A massless particle in a potential that changes its power: local-energy bounds for a nonlocal operator

In the continuum in three dimensions (ħ = c = 1), H = |p| + V(r), where |p| = √(−∇²) and V = 4r arctan(r). Bound the lowest level E for ℓ = 0, ℓ = 1 and ℓ = 3. Gaps are relative to the kinetic energy.

Bounds are rounded outwards (lower ones down, upper ones up). Gaps come from the printed numbers.

Dividing out r^ℓ turns each sector into the radial problem in D = 3 + 2ℓ dimensions. The kernel of |p| is negative off the diagonal, so Barta's inequality survives: E ≥ inf L, with L = V + (|p|ψ)/ψ, for any positive ψ. Take ψ = z^h Q(z), with z = a²/(a² + r²), h = (D + 1)/2 and a polynomial Q. Since z^h is the Poisson kernel, |p| acts on it by a derivative in a, and further derivatives give |p|z^(h+j) = z^h Tⱼ(z)/a, with T₀ = 2hz − 1 and Tⱼ₊₁ = Tⱼ + [Tⱼ/2 − (1 − z)(hTⱼ + zTⱼ′)]/(h + j). For each number of terms, a is chosen anew and linear programs choose Q, which is rounded to integers, and interval arithmetic proves each infimum. The tables show L at a few radii, the Ritz upper bound from the same functions, and the gap between the two bounds.

For ℓ = 0, D = 3, and the recursion starts with T₀ = −1 + 4z, T₁ = −1/4 − 2z + 6z², T₂ = −1/8 − z/2 − 3z² + 8z³ and T₃ = −5/64 − z/4 − 3z²/4 − 4z³ + 10z⁴.
- a = 0.8 and Q = 1 give L = V + (−5 + 20z)/4 ≥ 3.24, tightest at r ≈ 0.59. This ψ has ⟨|p|⟩ = 15/8 and ⟨V⟩ ≈ 1.86703.
- a = 1 and Q = 1 + 1244z give L = V + (−312 − 2484z + 7464z²)/Q ≥ 3.36, tightest at r ≈ 0.66.
- a = 1.2 and Q = 1 + 18z + 362z² give L = V + (−1015 − 4260z − 19560z² + 57920z³)/(24Q) ≥ 3.438, tightest at r ≈ 0.65.
- a = 1.2 and Q = 15 − 111z + 332z² − 122z³ give L = V + (−3075 + 23440z − 251280z² + 503040z³ − 195200z⁴)/(192Q) ≥ 3.5141, tightest at r ≈ 0 and 0.70.
- a = 1.5 and Q = 1 + 363z − 978z² + 1087z³ + 5582z⁴ − 1192z⁵ give L ≥ 3.51847, tightest at r ≈ 0 and 0.67.
terms | L(0.1) | L(0.3) | L(0.6) | L(1.2) | L(3) | lower | upper | gap | lower bound's time
1 | 3.71 | 3.48 | 3.25 | 4.49 | 14.07 | 3.24 | 3.743 | 22% | 4 ms
2 | 3.73 | 3.58 | 3.37 | 4.06 | 11.11 | 3.36 | 3.528 | 7.5% | 0.1 s
3 | 3.608 | 3.541 | 3.441 | 3.875 | 7.665 | 3.438 | 3.5213 | 3.7% | 0.2 s
4 | 3.5154 | 3.5191 | 3.5152 | 3.5371 | 11.899 | 3.5141 | 3.51978 | 0.25% | 0.2 s
6 | 3.51861 | 3.51918 | 3.51859 | 3.52156 | 7.252 | 3.51847 | 3.519440 | 0.043% | 0.3 s
With up to eight terms Ritz reaches 3.519440, which leaves a gap of 0.043% of the kinetic energy, itself about 2.24.

For ℓ = 1, D = 5, and the recursion starts with T₀ = −1 + 6z, T₁ = −1/6 − 2z + 8z², T₂ = −1/16 − 3z/8 − 3z² + 10z³ and T₃ = −1/32 − 3z/20 − 3z²/5 − 4z³ + 12z⁴.
- a = 1 and Q = 1 give L = V + (−1 + 6z) ≥ 4.7, tightest at r ≈ 0.59. This ψ has ⟨|p|⟩ = 5/2 and ⟨V⟩ ≈ 2.8444.
- a = 0.8 and Q = 7 − 4z give L = V + (−95 + 750z − 480z²)/(12Q) ≥ 4.8, tightest at r ≈ 0.71.
- a = 1.5 and Q = 9 − 34z + 38z² give L = V + (−137 + 2586z − 9264z² + 9120z³)/(36Q) ≥ 4.925, tightest at r ≈ 0 and 1.1.
- a = 1.5 and Q = 8 − 21z − 32z² + 147z³ give L = V + (−1135 + 12792z − 25632z² − 145280z³ + 282240z⁴)/(240Q) ≥ 5.0034, tightest at r ≈ 0.70.
- a = 1.2 and Q = 54 − 441z + 1262z² − 205z³ − 718z⁴ + 352z⁵ give L ≥ 5.0083, tightest at r ≈ 0.46 and 0.89.
terms | L(0.15) | L(0.4) | L(0.8) | L(1.5) | L(4) | lower | upper | gap | lower bound's time
1 | 4.96 | 4.78 | 4.82 | 6.74 | 20.57 | 4.7 | 5.345 | 20% | 4 ms
2 | 4.91 | 4.95 | 4.83 | 6.54 | 20.40 | 4.8 | 5.103 | 9.6% | 80 ms
3 | 4.930 | 4.955 | 4.980 | 5.526 | 21.51 | 4.925 | 5.0272 | 3.2% | 0.1 s
4 | 5.0219 | 5.0119 | 5.0045 | 5.0148 | 21.09 | 5.0034 | 5.01042 | 0.22% | 0.2 s
6 | 5.0213 | 5.0088 | 5.0087 | 5.0113 | 20.64 | 5.0083 | 5.01039 | 0.066% | 0.2 s
With up to eight terms Ritz reaches 5.01038, which leaves a gap of 0.066% of the kinetic energy, itself about 3.16.

For ℓ = 3, D = 9, and the recursion starts with T₀ = −1 + 10z, T₁ = −1/10 − 2z + 12z², T₂ = −1/40 − z/4 − 3z² + 14z³ and T₃ = −1/112 − z/14 − 3z²/7 − 4z³ + 16z⁴.
- a = 1 and Q = 1 give L = V + (−1 + 10z) ≥ 7.14, tightest at r ≈ 0.98. This ψ has ⟨|p|⟩ = 9/2 and ⟨V⟩ ≈ 2.9722.
- a = 1.2 and Q = 1 + 4043z give L = V + (−1351 − 26920z + 161720z²)/(4Q) ≥ 7.23, tightest at r ≈ 0.96.
- a = 1.5 and Q = 5 − 30z + 51z² give L = V + (−131 + 3890z − 20520z² + 28560z³)/(60Q) ≥ 7.374, tightest at r ≈ 0.95.
- a = 1.5 and Q = 4 − 22z + 37z² − 9z³ give L = V + (−1481 + 42220z − 207840z² + 310240z³ − 80640z⁴)/(840Q) ≥ 7.3869, tightest at r ≈ 0.86 and 1.5.
- a = 1.2 and Q = 4617 − 49400z + 194319z² − 283629z³ + 186122z⁴ − 46856z⁵ give L ≥ 7.39656, tightest at r ≈ 1.7.
terms | L(0.2) | L(0.5) | L(1) | L(2.5) | L(5) | lower | upper | gap | lower bound's time
1 | 8.77 | 7.93 | 7.14 | 12.28 | 26.85 | 7.14 | 7.473 | 7.3% | 6 ms
2 | 8.14 | 7.68 | 7.24 | 11.67 | 24.83 | 7.23 | 7.413 | 4.0% | 90 ms
3 | 7.543 | 7.460 | 7.376 | 11.655 | 27.85 | 7.374 | 7.3999 | 0.56% | 0.1 s
4 | 7.4344 | 7.4083 | 7.3904 | 12.872 | 27.84 | 7.3869 | 7.3992 | 0.27% | 0.2 s
6 | 7.40592 | 7.39992 | 7.39684 | 10.864 | 27.75 | 7.39656 | 7.39838 | 0.040% | 0.3 s
With up to eight terms Ritz reaches 7.39833, which leaves a gap of 0.039% of the kinetic energy, itself about 4.59.

The step from ℓ = 0 to ℓ = 1 is between 1.4888 and 1.4920.